Bounds on the charge gap of a C₁₁H₁₁ radical with one square in the extended Hubbard model

The molecule is C₁₁H₁₁, with the SMILES [CH2]C(=C)C(=CC=C)C1=CC=C1. Its 11 carbons, numbered in that order, have one π orbital each, and the 11 bonds are 1–2–3, 4–5–6–7, 8–9–10–11, 2–4, 4–8 and 8–11. The Hamiltonian is H = −t Σ hᵢⱼ + U Σ nᵢ↑nᵢ↓ + V Σ (nᵢ − 1)(nⱼ − 1), where hᵢⱼ = Σσ (c†ᵢσ cⱼσ + h.c.) hops along a bond. Here t = 1, U = 8 and V = 1 on the bonds, so energies are in units of t.

E(N) is the lowest energy of this finite lattice model with N π electrons and any spin. We bound Δ = E(12) + E(10) − 2E(11), the model's ionization energy less its electron affinity.

Bounds are rounded outwards (lower ones down, upper ones up). Differences and percentages come from the printed numbers.

The Hückel levels are ±2.3155, ±1.7797, ±1.4142, ±0.6864 and 0 (three times), so 11 free electrons leave an open shell, with three in the three orbitals at 0. The interaction alone is least for occupations such as 11111111110, 11111111111 and 21111111111, with 10, 11 and 12 electrons. The graph is bipartite, so particle–hole symmetry gives E(12) = E(10) + 8.

energy | N = 10 | N = 11 | N = 12 | second difference
free electrons | −12.3916 | −12.3916 | −12.3916 | 0.0000
least interaction energy | 0 | 0 | 8 | 8
best determinant found (upper bounds) | −4.121 | −3.027 | 3.879 | 5.812
Lanczos vector (upper bounds) | −5.418 | −3.887 | 2.582 | 4.938

The Lanczos vectors have spins 1, 1/2 and 1. To prove Δ > 0, lower bounds on E(10) and E(12) must add up to more than 2×(−3.887) = −7.774. For each N we minimize ⟨H⟩ over moments for which ⟨A†B⟩ is a positive semidefinite matrix and ⟨A†(Σnᵢ − N)⟩ = 0, averaging over the four permutations of the atoms that preserve H, and verify the dual solution in interval arithmetic. For N = 11 every multiplet has a member with total Sᶻ = ½, so that is fixed too. Rung 0 draws A and B from 1, cᵢσ, nᵢ, nᵢ↑nᵢ↓, cᵢ↑cᵢ↓ and the spins Sᵢ, and each later rung adds a family, all together with adjoints, spin-rotated images and i ↔ j.

rung | added | most moments | seconds | E(10) ≥ | E(11) ≥ | E(12) ≥ | Δ ≥ | Δ ≤
0 | – | 320 | 0.6 | −13.208 | −12.392 | −5.208 | −10.642 | 21.948
1 | nᵢ↓cᵢ↑ on the 11 atoms | 432 | 0.9 | −8.352 | −5.565 | −0.352 | −0.930 | 8.294
2 | c†c and cc on all 55 pairs (the D, Q and G conditions) | 3214 | 83 | −6.614 | −4.324 | 1.386 | 2.546 | 5.812
3 | Sᶻᵢcⱼ↑ + S⁻ᵢcⱼ↓ on the 11 bonds | 3446 | 93 | −6.440 | −4.089 | 1.560 | 2.894 | 5.342
4 | nᵢcⱼ↑ on the 11 bonds | 3865 | 117 | −6.204 | −4.055 | 1.796 | 3.366 | 5.274
5 | c†ⱼ↓cᵢ↑cᵢ↓ on the 11 bonds | 4449 | 155 | −5.998 | −4.032 | 2.002 | 3.778 | 5.228

Rung 2 is the first to prove Δ > 0. By the last, 11 electrons are favoured over both 10 and 12 for every chemical potential between −3.887 + 5.998 = 2.111 and 2.002 + 3.887 = 5.889. Rung 3 shows that the determinants' 5.812 is too high. The last brackets on the three energies are 0.580, 0.145 and 0.580 wide, which makes that on Δ 1.450 wide, or 29% of the trial states' |Δ|.

Rung 1 gives these bounds when it is told less about the sector.

rung 1 with | E(10) ≥ | E(11) ≥ | E(12) ≥ | Δ ≥ | Δ ≤
no condition on Sᶻ | −8.352 | −5.654 | −0.352 | −0.930 | 8.472
only ⟨Σnᵢ⟩ = N | −8.396 | −5.697 | −0.396 | −1.018 | 8.558

These are some of the last rung's uncertified moments, with the symmetry-averaged trial states' in brackets.

moment | N = 10 | N = 11 | N = 12
⟨n₁⟩ | 0.939 (0.956) | 1.000 (1.000) | 1.061 (1.044)
⟨n₂⟩ | 0.900 (0.899) | 1.000 (1.000) | 1.100 (1.101)
⟨n₄⟩ | 0.832 (0.756) | 1.000 (1.000) | 1.168 (1.244)
⟨n₅⟩ | 0.889 (0.835) | 1.000 (1.000) | 1.111 (1.165)
⟨n₆⟩ | 0.935 (0.914) | 1.000 (1.000) | 1.065 (1.086)
⟨n₇⟩ | 0.953 (0.949) | 1.000 (1.000) | 1.047 (1.051)
⟨n₈⟩ | 0.858 (0.852) | 1.000 (1.000) | 1.142 (1.148)
Σ⟨nᵢ↑nᵢ↓⟩ | 0.380 (0.374) | 0.466 (0.451) | 1.380 (1.374)

For other values of V rung 2 gives:

V | E(10) | E(11) | E(12) | Δ ≥ | trial Δ | Δ ≤
0 | [−6.001, −5.053] | [−3.954, −3.495] | [1.999, 2.947] | 2.988 | 4.884 | 5.802
2 | [−7.421, −5.920] | [−4.808, −4.369] | [0.579, 2.080] | 1.896 | 4.898 | 5.776
4 | [−11.422, −9.893] | [−8.091, −6.418] | [−3.422, −1.893] | −2.008 | 1.050 | 4.396
8 | [−49.250, −49.240] | [−42.900, −41.441] | [−41.250, −41.240] | −7.618 | −7.598 | −4.680